The number of promoted electrons in NHCHCHNH from density matrices under an energy cap

C₂H₄N₂ is the planar all-trans zigzag NH–CH–CH–NH, numbered 1 to 4 in that order. Its chain bonds lie in the yz plane at ±30° to +y, with the even atoms towards +z, and all its angles are 120°, with the zigzag continued by the H on N1 and the H on N4. Its bonds, and their symmetric copies, are N1–C2 = 1.27, C2–C3 = 1.47, N–H = 1.01 and C–H = 1.09 Å. Ĥ is the Coulomb Hamiltonian of 4 π electrons (26 more are frozen) in 4 orbitals: π₁² π₂² of Hartree–Fock (RHF) in cc-pVDZ, and the 2 virtual π combinations closest to the STO-3G space. Its rounded integrals define a finite-basis problem, not the continuum one. Energies are in mEh, with totals counted from E(RHF) = −186.932 Eh. The Fock levels are π₁ −503 (28% each on C2 and C3), π₂ −407 (34% each on N1 and N4), π₃ 181 (28% each on N1 and N4) and π₄ 359 (35% each on C2 and C3). Percentages are uncertified weights of orbitals on atoms and, below, of vectors in excitations i → a of the RHF determinant (only the largest are listed).

ψ is the lowest of 12 ¹Ag states (in C₂h), and A is the number of promoted electrons, the total occupation of the orbitals that RHF leaves empty. Operators are projected on these states. Enclose ⟨A⟩ in ψ by semidefinite programs over the 50 elements of the one- and two-electron density matrices, given the electron number N, the spin S and an upper bound U on the energy. Bounds are rounded outwards. Widths are taken from the printed bounds; other table entries, intermediate steps and diagnostics use unrounded values.

The one-electron matrix of A has the rounded eigenvalues 0 (×2), 1 (×2). Filling the unrounded ones from either end with 2 pairs gives A₋ = 0 ≤ A ≤ A₊ = 4. Every state has ⟨O†O⟩ ≥ 0 for O ~ aa (D), a†a† (Q) and a†a (G), and ⟨O†O + OO†⟩ ≥ 0 for aaa (T1) and a†aa (T2). For O ~ a†a that keep its spin and spatial symmetry, the eigenstate ψ also obeys 2 Brillouin equations ⟨[Ĥ, O]⟩ = 0 (B) and, being the lowest, stability, ⟨[O†, [Ĥ, O]]⟩ ≥ 0 (St). So ⟨A⟩ lies between the extremes of A over all density matrices that pass these tests and have ⟨Ĥ⟩ ≤ U; no gap is needed. With U = −60.01, from full CI, verified dual solutions give these intervals, whose widths are in units of 0.155, the distance from RHF's 0 to the uncertified true 0.155:
conditions | largest block | seconds | energy ≥ | ⟨A⟩ | width
D and occupations ≤ 2 | 6 | 0.12 | −644 | [A₋, 2.20] | 14
DQ | 6 | 0.15 | −75 | [0.04, 0.41] | 2.4
DQG | 8 | 0.20 | −60.69 | [0.124, 0.191] | 0.43
DQG + B | 8 | 0.20 | −60.69 | [0.124, 0.191] | 0.43
DQG + T1 + T2 | 32 | 0.55 | −60.013 | [0.1526, 0.1569] | 0.028
DQG + T1 + T2 + B | 32 | 0.42 | −60.013 | [0.1526, 0.1569] | 0.028

B removes under 3% of the DQG width. It cannot raise the energy bound, since the relaxed set is closed under orbital rotations. T1 and T2 take the distance from that bound to U from 0.68 to 0.003, for which a square-root law predicts a width of 0.067×√(0.003/0.68) ≈ 0.0045; it is 0.0043. Keeping occupations between 0 and 2, DQG + B gives [0.11, 0.22] without D, [0.120, 0.198] without Q and [0.04, 0.40] without G.

On states of this N and S, with the squares O†O sorted by O's spin, the DQG certificates read, with rounded multipliers, A − 0.124 ⪰ 0.0217(U − Ĥ) + squares, whose mean in ψ includes 50% from triplet G, 30% from singlet G and 13% from singlet Q; and 0.191 − A ⪰ 0.0269(U − Ĥ) + squares, whose mean in ψ includes 45% from triplet G, 29% from singlet G and 14% from singlet D. DQG's extreme one-electron density matrices (uncertified) differ most in:
element | of A | at the minimum | in ψ | at the maximum
π₃ | 1 | 0.078 | 0.100 | 0.123
π₂ | 0 | 1.927 | 1.908 | 1.884
π₁ | 0 | 1.949 | 1.937 | 1.925
π₄ | 1 | 0.047 | 0.054 | 0.068
The minimum has |⟨[Ĥ, O]⟩| = 1.5 for the rotation of π₂ into π₄, and a violated doublet T2 condition, led by a†(π₂) a(π₃) a(π₁). The maximum has |⟨[Ĥ, O]⟩| = 1.9 for the rotation of π₁ into π₃, and a violated doublet T2 condition, led by a†(π₂) a(π₃) a(π₁).

Looser caps give these intervals, beside the extremes over genuine states under the same cap:
cap U | all ¹Ag states (uncertified) | DQG | DQG + B | DQG + B + St
none | – | [A₋, A₊] | [A₋, 3.83] | [A₋, 2.14]
0 (RHF) | [0.00, 0.61] | [A₋, 0.63] | [A₋, 0.63] | [A₋, 0.63]
−58.0 (CISD) | [0.10, 0.22] | [0.09, 0.23] | [0.09, 0.23] | [0.09, 0.23]
−60.01 (full CI) | [0.1527, 0.1568] | [0.124, 0.191] | [0.124, 0.191] | [0.124, 0.191]

With no cap, B and St leave 54% of DQG's interval, and B alone 96%. Every other configuration has A ≥ 1, so the RHF determinant has a weight of at least 0.8431 in ψ.